Pairing of 24 active protons in the orbits above ¹³²Sn: quasi-spin bounds

Above a frozen core, the model keeps five levels (g7/2, d5/2, d3/2, h11/2, s1/2) at ε = 0, 1, 2.4, 2.8, 3 MeV, with room for Ω = 4, 3, 2, 6, 1 time-reversed pairs. All 24 protons are paired (seniority 0). With p_j pairs in level j, and S₊ = Σ S_j₊ creating a pair in any state,
H = 2 p₂ + 4.8 p₃ + 5.6 p₄ + 6 p₅ − G S₊S₋, G = 0.3 MeV.
Bound the lowest energy E in this sector.

Bounds are rounded outwards (lower ones down, upper ones up), and the terms that go into them to the safe side. Gaps come from the printed numbers, unless stated otherwise.

The levels are quasi-spins 2, 3/2, 1, 3, 1/2, with S_j₊S_j₋ = p_j(Ω_j − p_j + 1). The Fermi sea p = (4, 3, 2, 3, 0) gives E ≤ 32.4 − 0.3·(4·1 + 3·1 + 2·1 + 3·4) = 26.1. The total quasi-spin is ≤ 8, so its Casimir gives S₊S₋ ≤ 12·5 = 60 and E ≥ 32.4 − 0.3·60 = 14.4. The state φ that attains 60 fills each level to 3/4, and has energy (3/4)·55.2 − 18 ≤ 23.40.

Hole pairs as bosons. The full levels have Σ 2ε_jΩ_j = 55.2, and S₊S₋ = S₋S₊ + 8. Since Ω_j − p_j ≥ S_j₋S_j₊/Ω_j, Cauchy–Schwarz shows that each of the 4 missing pairs takes away at most z, for any z > 6 with G Σ Ω_j/(z − 2ε_j) ≤ 1. At z = 9.139 that sum is 0.3·(4/9.139 + 3/7.139 + 2/4.339 + 6/3.539 + 1/3.139) < 1, so E ≥ 55.2 − 2.4 − 4·9.139 ≥ 16.24.

Cauchy–Schwarz. Here the hole ordering S₊S₋ = S₋S₊ + 8 does better. With weights w = 0.143, 0.14, 0.166, 0.427, 0.124 of sum 1, S₋S₊ ≤ Σ S_j₋S_j₊/w_j, so H ≥ Σ f_j(p_j) − 2.4 with convex f_j:
f₁ = −(0.3/0.143)(p + 1)(4 − p), increments −4.20, 0, 4.20, 8.39
f₂ = 2 p − (0.3/0.14)(p + 1)(3 − p), increments −0.14, 4.14, 8.43
f₃ = 4.8 p − (0.3/0.166)(p + 1)(2 − p), increments 4.80, 8.41
f₄ = 5.6 p − (0.3/0.427)(p + 1)(6 − p), increments 2.79, 4.19, 5.60, 7.01, 8.41, 9.82
f₅ = 6 p − (0.3/0.124)(p + 1)(1 − p), increments 8.42
The 12 smallest increments end at 8.41 (next: 8.41) and give p = (4, 2, 1, 5, 0), so E ≥ 0 − 2.429 + 1.185 + 23.784 − 2.42 − 2.4 ≥ 17.72.

Two-level pieces. Write H as a sum of four pieces, each with one step of the spectrum and a share of G, so that E is at least the sum of their minima. With q pairs above level k, a piece is tridiagonal in q, for two quasi-spins that Perron–Frobenius makes maximal.
k | piece | quasi-spins | q | lowest ≥
1 | 2 q − 0.06 S₊S₋ | 2, 6 | 8 to 12 | 13.125
2 | 2.8 q − 0.171 S₊S₋ | 7/2, 9/2 | 5 to 9 | 6.713
3 | 0.8 q − 0.057 S₊S₋ | 9/2, 7/2 | 3 to 7 | 0.227
4 | 0.4 q − 0.012 S₊S₋ | 15/2, 1/2 | 0 to 1 | −0.598
Piece 1 has diagonal (13.36, 15.48, 17.84, 20.44, 23.28) and off-diagonal −0.06·(12, √180, √132, √48). Shifted by −13.125, its pivots are 0.235, 0.149, 0.367, 6.02, 10 > 0.
Piece 2 has diagonal (8.528, 10.644, 13.444, 16.928, 21.096) and off-diagonal −0.171·(√168, √252, √240, 12). Shifted by −6.713, its pivots are 1.82, 1.22, 0.713, 0.369, 3.0 > 0.
Piece 4 has diagonal (−0.576, −0.272) and off-diagonal −0.012·(√48). Shifted by 0.598, its pivots are 0.0220, 0.012 > 0.
Summing all four, E ≥ 19.46.

Barta. No off-diagonal element of H is positive, so E is at least the least local energy Hψ/ψ of any ψ > 0. With the amplitude Π x_j^p_j on each placement of the 12 pairs, Hψ/ψ = Σ 2ε_j p_j − G[12 + (Σ p_j/x_j)(Σ (Ω_j − p_j) x_j)]. For x = 1, 0.783, 0.477, 0.387, 0.344, the five lowest of the 49 fillings p and the highest are
(4, 3, 2, 2, 1): 32.8 − 0.3·(12 + 20.0993·1.548) ≥ 19.865
(4, 3, 2, 3, 0): 32.4 − 0.3·(12 + 19.7763·1.505) ≥ 19.871
(4, 3, 0, 4, 1): 34.4 − 0.3·(12 + 21.0744·1.728) ≥ 19.875
(3, 0, 2, 6, 1): 49.2 − 0.3·(12 + 25.6038·3.349) ≥ 19.875
(0, 3, 2, 6, 1): 55.2 − 0.3·(12 + 26.4352·4) ≥ 19.877
(2, 3, 2, 5, 0): 43.6 − 0.3·(12 + 22.9442·2.731) ≥ 21.201
So E ≥ 19.865.

The projected BCS state (S₁₊ + 0.75 S₂₊ + 0.43 S₃₊ + 0.35 S₄₊ + 0.32 S₅₊)¹²|0⟩/12! has a squared norm of about 0.00186, the t¹² coefficient of (1 + t)⁴ (1 + 0.5625 t)³ (1 + 0.1849 t)² (1 + 0.1225 t)⁶ (1 + 0.1024 t). It has ⟨p⟩ ≈ 3.74, 2.66, 1.41, 3.63, 0.558 and, from unrounded values, Σ 2ε_j⟨p_j⟩ ≤ 35.79546 and ⟨S₊S₋⟩ ≥ 51.91239, so E ≤ 35.79546 − 0.3·51.91239 ≤ 20.2218. Barta's least and greatest local energies Hψ/ψ for a converged ψ > 0 (49 components, 10 ms) give 20.2196 ≤ E ≤ 20.2197, with ⟨p⟩ ≈ 3.74, 2.66, 1.41, 3.64, 0.550. That upper bound is a gain of 5.8803 MeV on the sea, of which this projected state misses 0.036%.

The column G = 0.3 gives the gap from each lower bound above to 20.2197, as a share of that gain. The other two use their own gains, and retuned, unrounded bounds.
method | G = 0.075 | G = 0.3 | G = 1.2 | time
Casimir | 485% | 99% | 21% | <1 ms
bosons | 230% | 68% | 18% | 0.1 s
Cauchy–Schwarz | 104% | 43% | 29% | 40 ms
two-level pieces | 85% | 13% | 0.75% | 50 ms
Barta | 24% | 6.0% | 0.49% | 20 ms